Bounds on the lowest ⁴A₂g level of three electrons on six charges 1/2 (regular hexagon, R = 3 bohr)

Three electrons move in the continuum around fixed point charges: X(1), X(2), X(3), X(4), X(5) and X(6) go round a regular hexagon of side R, where R = 3. In atomic units Ĥ = h₁ + h₂ + h₃ + 1/r₁₂ + 1/r₁₃ + 1/r₂₃, with h = −∇²/2 − (1/2)/r_X(1) − (1/2)/r_X(2) − (1/2)/r_X(3) − (1/2)/r_X(4) − (1/2)/r_X(5) − (1/2)/r_X(6). Energies omit the Coulomb energy among the centres, 6·(1/4)/3 + 6·(1/4)/5.196 + 3·(1/4)/6 ≈ 0.914. The point group is D6h, with X(1) at (3.00, 0, 0) and the others placed by symmetry. In the sector ⁴A₂g, the levels are E₀ ≤ E₁ ≤ …, with each multiplet counted once. Enclose E₀.

Bounds are rounded outwards (lower ones and ρ down, upper ones up). Percentage gaps come from the printed numbers.

The states of h below −0.246 are counted by the eigenvalues above 1 of its Birman–Schwinger kernel. Expanding that in 1224 Sturmians, with a bound on the rest, shows that eigenvalue number 24 is at most 0.968, so there are only 23: 4×a₁g + 3×e₁u + 3×a₂u + 2×e₂g + e₁g + b₁u + b₂u + e₂u. Gaussian orbitals |i⟩ approximate those, and e₁g + 2×a₁g + e₁u + b₁u + b₂u more allow for correlation. Bounds on their residuals prove h ≥ Σ eᵢ|i⟩⟨i| − 0.246(1 − P), where P projects on all 31. These are the main ones used below, with their radius about the centre of charge and their e:

orbital | √⟨r²⟩ | e
1a₁g | 2.93 | −0.8350
1e₁u | 3.50 | −0.6997
1a₂u | 3.99 | −0.5180
1e₂g | 4.16 | −0.5178
2a₁g | 4.8 | −0.4520
1e₁g | 5.1 | −0.3897
2e₁u | 6.7 | −0.3492

Without repulsion a configuration has its bare energy, the sum of its e. Bazley's projection restores part of the repulsion: by Cauchy–Schwarz, 1/r₁₂ is at least the operator that is (Q r₁₂ Q)⁻¹ on a set Q of orbital pairs and 0 elsewhere. One use of it is to split Ĥ into pairs, as half the sum of hᵢ + hⱼ + 2/rᵢⱼ. Each term is then above −1.141 (³E₁u) as a triplet. That gives (3/2)(−1.141) ≥ −1.712 for quartets, whose three pairs are all triplets. With the three projected repulsions kept together, a state with an electron outside P is only known to lie above the other two electrons' bound plus that electron's −0.246. That is a ceiling on the bounds, at −1.328 − 0.246 = −1.574 for quartets. With all pairs in Q, the sectors with the lowest bounds are:

sector | lowest configuration | bare | configurations | E₀ ≥
⁴A₂g | 1a₁g (1e₁u)² | −0.8350 − 0.6997 − 0.6997 = −2.2344 | 218 | −1.609
⁴E₁g | 1a₁g 1e₁u 1a₂u | −0.8350 − 0.6997 − 0.5180 = −2.0527 | 368 | ceiling
⁴E₁u | 1a₁g 1e₁u 1e₂g | −0.8350 − 0.6997 − 0.5178 = −2.0525 | 388 | ceiling
⁴B₁u | 1a₁g 1e₁u 1e₂g | −0.8350 − 0.6997 − 0.5178 = −2.0525 | 188 | ceiling
⁴B₂u | 1a₁g 1e₁u 1e₂g | −0.8350 − 0.6997 − 0.5178 = −2.0525 | 188 | ceiling
⁴A₂u | 1a₁g 1e₁u 1e₁g | −0.8350 − 0.6997 − 0.3897 = −1.9244 | 192 | ceiling
⁴A₁u | 1a₁g 1e₁u 1e₁g | −0.8350 − 0.6997 − 0.3897 = −1.9244 | 179 | ceiling
⁴E₂u | 1a₁g 1e₁u 1e₁g | −0.8350 − 0.6997 − 0.3897 = −1.9244 | 352 | ceiling
⁴E₂g | (1e₁u)² 1e₂g | −0.6997 − 0.6997 − 0.5178 = −1.9172 | 386 | ceiling
⁴A₁g | 1a₁g 1e₁u 2e₁u | −0.8350 − 0.6997 − 0.3492 = −1.8839 | 190 | ceiling

The next bare energies in ⁴A₂g are 1a₁g 1e₁u 2e₁u at −1.8839, 1a₁g (1e₂g)² at −1.8706 and (1e₁u)² 2a₁g at −1.8514. With Q limited to pairs of the lowest orbitals (34 s in all), the ceiling and the first two levels' bounds are:

orbitals | ⁴A₂g ceiling | E₀ ≥ | E₁ ≥
3 | −1.600 | −1.871 | −1.686
4 | −1.599 | −1.871 | −1.686
6 | −1.581 | −1.684 | −1.635
9 | −1.577 | −1.680 | −1.611
13 | −1.576 | −1.613 | −1.590
23 | −1.575 | −1.611 | ceiling
28 | −1.574 | −1.610 | ceiling
31 | −1.574 | −1.609 | ceiling

For a normalized ψ of K symmetrized correlated Gaussians, λ = ⟨Ĥ⟩ is an upper bound and r = (Ĥ − λ)ψ is the residual. If λ < ρ ≤ E₁, then (Ĥ − E₀)(Ĥ − ρ) ≥ 0, which gives Temple's E₀ ≥ λ − ‖r‖²/(ρ − λ). Even with half its kinetic energy, h is certified to stay above −0.99. So with T the electrons' kinetic energy and any s > 0, Ĥ + c ≥ (T + s)/2 for c = 2.97 + s/2. Dividing the product by Ĥ + c discounts the residual's short wavelengths, and gives the weighted bound E₀ ≥ λ − μ(ρ + c)/(ρ − λ) for a certified μ ≥ 2⟨r|(T + s)⁻¹|r⟩. Both norms are rounded up far enough to cover the rounding of λ.

⁴A₂g has ρ = −1.574, s = 0.5 and c = 3.22:

K | λ | ‖r‖² | μ | Temple's bound | weighted bound | seconds
1 | −1.575 | 0.118 | 0.0521 | −119.6 | −87.332 | 0.3
2 | −1.591 | 0.0941 | 0.0240 | −7.13 | −3.915 | 0.7
4 | −1.597 | 0.0635 | 0.0117 | −4.36 | −2.435 | 1.7
8 | −1.6025 | 0.0406 | 0.00409 | −3.03 | −1.8388 | 5.3
16 | −1.6039 | 0.0233 | 0.00129 | −2.384 | −1.6750 | 17
32 | −1.6043 | 0.0131 | 0.000384 | −2.037 | −1.6252 | 61
64 | −1.60450 | 0.00741 | 0.000102 | −1.848 | −1.61001 | 220

In the last row ρ − λ = 0.03050, so the weighted bound subtracts 0.000102·1.646/0.03050 ≤ 0.00551.

Here are the lower bounds together. In brackets is each one's gap to the best upper bound, relative to the mean electron repulsion (0.578 for ⁴A₂g).

method | ⁴A₂g
bare | −2.2344 (109%)
pairs | −1.712 (19%)
Bazley, 31 orbitals | −1.609 (0.78%)
Temple | −1.848 (42%)
weighted | −1.61001 (0.95%)
E₀ ∈ | [−1.609, −1.60450]

Adding at most 0.914 for the centres puts ⁴A₂g below −0.690, at least 0.315 below separated centres with one 1s electron on a charge 1/2, one 1s electron on another charge 1/2 and one 1s electron on another charge 1/2 (−1/8 − 1/8 − 1/8 = −0.375), which is not the only way to break up. The lowest quartet is ⁴A₂g, as the same methods give at least −1.574 in every other sector. The last trial functions have these means, which are not bounds (Σ runs over the electrons or their pairs, and equivalent centres are averaged):

state | kinetic energy | r₁₂ | Σ1/rᵢⱼ | Σ1/r_X(1)
⁴A₂g | 0.635 | 5.77 | 0.578 | 0.939